A two-electron GaAs quantum dot in a magnetic field

Two electrons move in a continuous plane with ħω₀ = 5 meV of parabolic confinement and a perpendicular field of 1 T. GaAs is modelled by one band with m* = 0.067, dielectric constant 12.4 and |g*| = 0.44, taking 1 hartree = 27211.4 meV and μ_B = 0.057884 meV/T as exact. Is the ground state a singlet or a triplet?

Bounds on ε, on energies and on the fields at which levels change order are rounded outwards (lower ones down, upper ones up). Percentages come from the printed bounds.

In meV, ½ħω_c = 0.057884 × 1/0.067 = 0.863940, ħω = √(5² + 0.863940²) = 5.07409, and the effective hartree is 27211.4 × 0.067/12.4² = 11.8572. So the relative motion is p² + r²/4 + λ/r with λ = √(11.8572/5.07409) = 1.52866. If λ/r raises its lowest level of angular momentum m by ε, the energy is 5.07409(2 + m + ε) − 0.863940m, less 0.44 × 0.057884 × 1 = 0.025469 for the triplets of odd m. Only m ≥ 0 can win.

In the free state, Bazley gives ε ≥ min(λ/⟨r⟩, 2), and first order ε ≤ λ⟨r⟩/(2m + 1). The tangent 1/r ≥ 3/2a − r²/2a³ leaves an oscillator.
m | ⟨r⟩ | Bazley | a | tangent | first order
0 | √(π/2) | 1.219 | 1.8 | 1.2739 + 1(√0.4758 − 1), so 0.963 | 1.916
1 | (3/2)√(π/2) | 0.813 | 2.2 | 1.0423 + 2(√0.7129 − 1), so 0.730 | 0.958
2 | (15/8)√(π/2) | 0.650 | 2.6 | 0.8819 + 3(√0.8261 − 1), so 0.608 | 0.719

Now let f be that state times n powers of r. Rayleigh–Ritz gives upper bounds, and the inner projection λ/r ≥ λ|g⟩⟨g|r|g⟩⁻¹⟨g|, on the functions g = (free Hamiltonian − energy)f, gives lower ones.
m | at λ = 0 | simple bounds | n = 8
0 | 10.148 | [16.333, 19.871] | [17.26172, 17.26173]
1 | 14.333 | [18.458, 19.194] | [18.85066, 18.85067]
2 | 18.568 | [21.866, 22.217] | [22.08980, 22.08981]
The tangent at a = 2.9 puts m = 3 above 25.450 even with the Zeeman term, and rises by about 3.9 for each further m. So the ground state is the m = 0 singlet, with the m = 1 triplet 1.58893 to 1.58895 meV higher. Of the listed m, the simple bounds would leave m = 0 and 1 open.

The first five m have these energies at other fields, where a higher m may lie lower.
B (T) | ħω | λ | m = 0 | m = 1 | m = 2 | m = 3 | m = 4
0 | √(25 + 0²) = 5.000 | 1.540 | [17.049, 17.050] | [19.482, 19.483] | [23.494, 23.495] | [27.952, 27.953] | [32.600, 32.601]
0.25 | √(25 + 0.2160²) = 5.005 | 1.539 | [17.063, 17.064] | [19.276, 19.277] | [23.083, 23.084] | [27.322, 27.323] | [31.766, 31.767]
0.5 | √(25 + 0.4320²) = 5.019 | 1.537 | [17.103, 17.104] | [19.102, 19.103] | [22.711, 22.712] | [26.742, 26.743] | [30.989, 30.990]
1.5 | √(25 + 1.296²) = 5.165 | 1.515 | [17.521, 17.522] | [18.722, 18.723] | [21.622, 21.623] | [24.902, 24.903] | [28.451, 28.452]
2 | √(25 + 1.728²) = 5.290 | 1.497 | [17.877, 17.878] | [18.710, 18.711] | [21.302, 21.303] | [24.254, 24.255] | [27.505, 27.506]
3 | √(25 + 2.592²) = 5.632 | 1.451 | [18.845, 18.846] | [19.003, 19.004] | [21.059, 21.060] | [23.444, 23.445] | [26.186, 26.187]

These selected pairs of levels provably change order:
m | n | between (T) | width/upper end | time
0 and 1 | 2 | 3.229 and 3.291 | 1.9% | 0.32 s
0 and 1 | 3 | 3.2496 and 3.2509 | 0.040% | 0.30 s
0 and 1 | 4 | 3.24986 and 3.24992 | 0.0018% | 0.30 s
0 and 1 | 6 | 3.24987 and 3.24988 | 0.00031% | 0.23 s
1 and 3 | 8 | 11.38689 and 11.38690 | 8.8×10⁻⁵% | 0.23 s
1 and 2 | 8 | 10.83207 and 10.83208 | 9.2×10⁻⁵% | 0.27 s